Weighted clusters for the spin-1 bilinear-biquadratic model on the face-centred cubic lattice, b = 1.5

Spins 1 sit on the infinite face-centred cubic lattice. Its 3D cell has one site (A), and A(1,0,0) is A shifted by (1,0,0) cells. Each cell's six bonds are equivalent, with J = 1: A–A(1,0,0), A–A(0,1,0), A–A(0,0,1), A–A(1,−1,0), A–A(1,0,1), A–A(0,1,1).
H = Σ J [Sᵢ·Sⱼ + b (Sᵢ·Sⱼ)²] counts each bond once, with b = 1.5 and ħ = 1. Bound the ground-state energy per site, e.

Bounds are rounded outwards (lower ones down, upper ones up), and a tiny safety margin can shift even round values. Gaps and percentages come from the printed numbers.

Let c be the mean of ⟨S·S⟩ over the bonds and q that of ⟨(S·S)²⟩ over the bonds. Then e = 6c + 9q. One bond has S·S = −2, −1, 1 at total spin 0, 1, 2, with levels 4, 0.5, 2.5. Term by term, e ≥ 6 × 0.5 = 3.0000.

Any state bounds e from above. These repeat a unit along the given cell vectors, perhaps with commuting or disjoint gates on top, so that interval arithmetic can evaluate them on the infinite lattice.
optimized unit | repeated by | e ≤
four unentangled spins | (1,1,1) (1,−1,1) (1,−1,−1) | 10 + 10⁻⁶
one 8-site cluster | (2,0,0) (1,0,2) (1,−2,0) | 9.8355
one 10-site and one 6-site cluster joined by five 3-site gates | (3,−1,1) (1,1,3) (0,2,0) | 9.7665

For Anderson's cluster bound, spread one cell's total couplings, 6 for c and 9 for q, over the matching terms in a cluster, to make an operator W. Averaged over its symmetry copies, ⟨W⟩ = e in the ground state, so e ≥ λ for its lowest eigenvalue λ. The weights can be tuned, and other terms added with weights that cancel over equivalent places, since neither changes that average. These are six of 37 clusters tried with tuned weights, each the best trade-off of bound and simplicity in its size range, except III, picked as a weaker contrast:
I, a tetrahedron: A, A(1,0,0), A(0,1,0), A(0,0,−1)
II, a triangle with two of its 22 neighbours: A, A(1,0,0), A(0,0,−1), A(0,1,0), A(0,−1,−1)
III, a square with two of its 26 neighbours: A, A(1,0,0), A(1,1,1), A(0,1,1), A(0,1,0), A(1,0,1)
IV, a triangle with one of its 22 neighbours and three further sites: A, A(1,0,0), A(0,0,−1), A(0,1,0), A(0,2,0), A(−1,2,0), A(0,2,1)
V, A with seven of its twelve neighbours: A, A(−1,0,0), A(0,1,1), A(0,−1,−1), A(0,−1,0), A(0,0,1), A(−1,1,0), A(−1,0,−1)
VI, a tetrahedron with six of its 24 neighbours: A, A(1,0,0), A(0,1,0), A(0,0,−1), A(1,1,0), A(1,−1,0), A(1,0,1), A(1,0,−1), A(1,1,1), A(1,−1,−1)

The table has certified lower bounds on e, with the number of free weights in brackets. The gap is from a row's best bound to the best trial state's energy, relative to 2.2335, that state's depth below the infinite-temperature energy 12.
cluster | sites | bonds | equal weights | tuned weights | added pair terms | added four-site terms | gap | seconds
I | 4 | 6 | 7.4999 | none free | none free | none free | 101% | <0.1
II | 5 | 8 | 7.1883 | 7.6151 (8) | none free | 7.6550 (9) | 95% | 0.2
III | 6 | 12 | 6.2942 | none free | none free | none free | 155% | 0.2
IV | 7 | 12 | 7.4999 | 8.0224 (2) | none free | none free | 78% | 0.3
V | 8 | 17 | 7.4639 | 8.2546 (10) | 8.2694 (14) | 8.3143 (36) | 65% | 3
VI | 10 | 24 | 7.9939 | 8.6293 (10) | 8.6295 (12) | not run | 51% | 27
On VI, tuned weights close 36% of the gap from 7.9939 and added pair terms 0.011%. The 5 sites of II beat the 6 of III by 1.3608.

Number the sites of VI from 1 to 10. Each row's terms share its weight evenly.
for | terms | equal weight | mean in a ground state of that W | tuned weight
c | 1–2, 2–3, 2–4 | 0.75 | −0.131 | 1.58
c | 1–3, 1–4, 3–4 | 0.75 | −0.488 | 0.35
c | 1–6, 1–7, 3–5, 3–9, 4–8, 4–10 | 1.5 | −0.465 | 0.88
c | 2–5, 2–6, 2–7, 2–8, 2–9, 2–10 | 1.5 | −0.308 | 2.67
c | 5–8, 6–10, 7–9 | 0.75 | −0.439 | 0.19
c | 5–9, 6–7, 8–10 | 0.75 | −0.618 | 0.33
q | 1–2, 2–3, 2–4 | 1.125 | 1.301 | 2.4
q | 1–3, 1–4, 3–4 | 1.125 | 1.090 | 0.76
q | 1–6, 1–7, 3–5, 3–9, 4–8, 4–10 | 2.25 | 1.114 | 1.6
q | 2–5, 2–6, 2–7, 2–8, 2–9, 2–10 | 2.25 | 1.224 | 3.29
q | 5–8, 6–10, 7–9 | 1.125 | 1.091 | 0.18
q | 5–9, 6–7, 8–10 | 1.125 | 1.098 | 0.77
Equal weights let c be −0.618 on 5–9 but −0.131 on the equivalent 1–2. Tuning gives these two terms the weights 0.11 and 0.53, and both means become −0.320 in a mixture of the tuned W's lowest states. For total Sᶻ = 0, 1, 2, 3, 4, W's lowest levels are 8.6283, 8.6283, 8.6283, 8.6325, 8.6325, and no other sector goes below the least of them. With these rounded weights, interval Cholesky factorization proves W ≥ 8.6282, so e ≥ 8.6282. The table's 8.6293 comes from a separate certificate, with the weights tuned to seven decimals.

The best lower bound is the table's entry for VI with added pair terms, whose certificate isn't printed. So 8.6295 ≤ e ≤ 9.7665, which is 0.2335 to 1.3705 below the unentangled state's 10.
uncertified mean | optimum of cluster VI | best trial state | difference × coefficient in e
c | −0.3201 | −0.0825 | 1.4256
q | 1.1722 | 1.1402 | −0.2880
The last column adds up to 1.1376, which differs from cluster VI's gap of 1.1370 owing to rounding.

Retuning cluster V, without added terms, at other values of b gives these bounds, beside its uncertified means:
b | e ≥ | c | q
0 | −3.2444 | −0.54 | 1.64
0.5 | 1.0293 | −0.47 | 1.27
1 | 4.7148 | −0.41 | 1.20
2 | 11.7378 | −0.35 | 1.15
2.5 | 15.1877 | −0.33 | 1.15
3.5 | 22.0161 | −0.29 | 1.13
Used as a trial state at another b, the original ground state has energy e + (6q)(b − 1.5), which can't be below that row's bound. Since e ≤ 9.7665, b = 3.5 gives q ≥ (22.0161 − 9.7665)/12 ≥ 1.020 and b = 0 gives q ≤ (−3.2444 − 9.7665)/(−9) ≤ 1.446.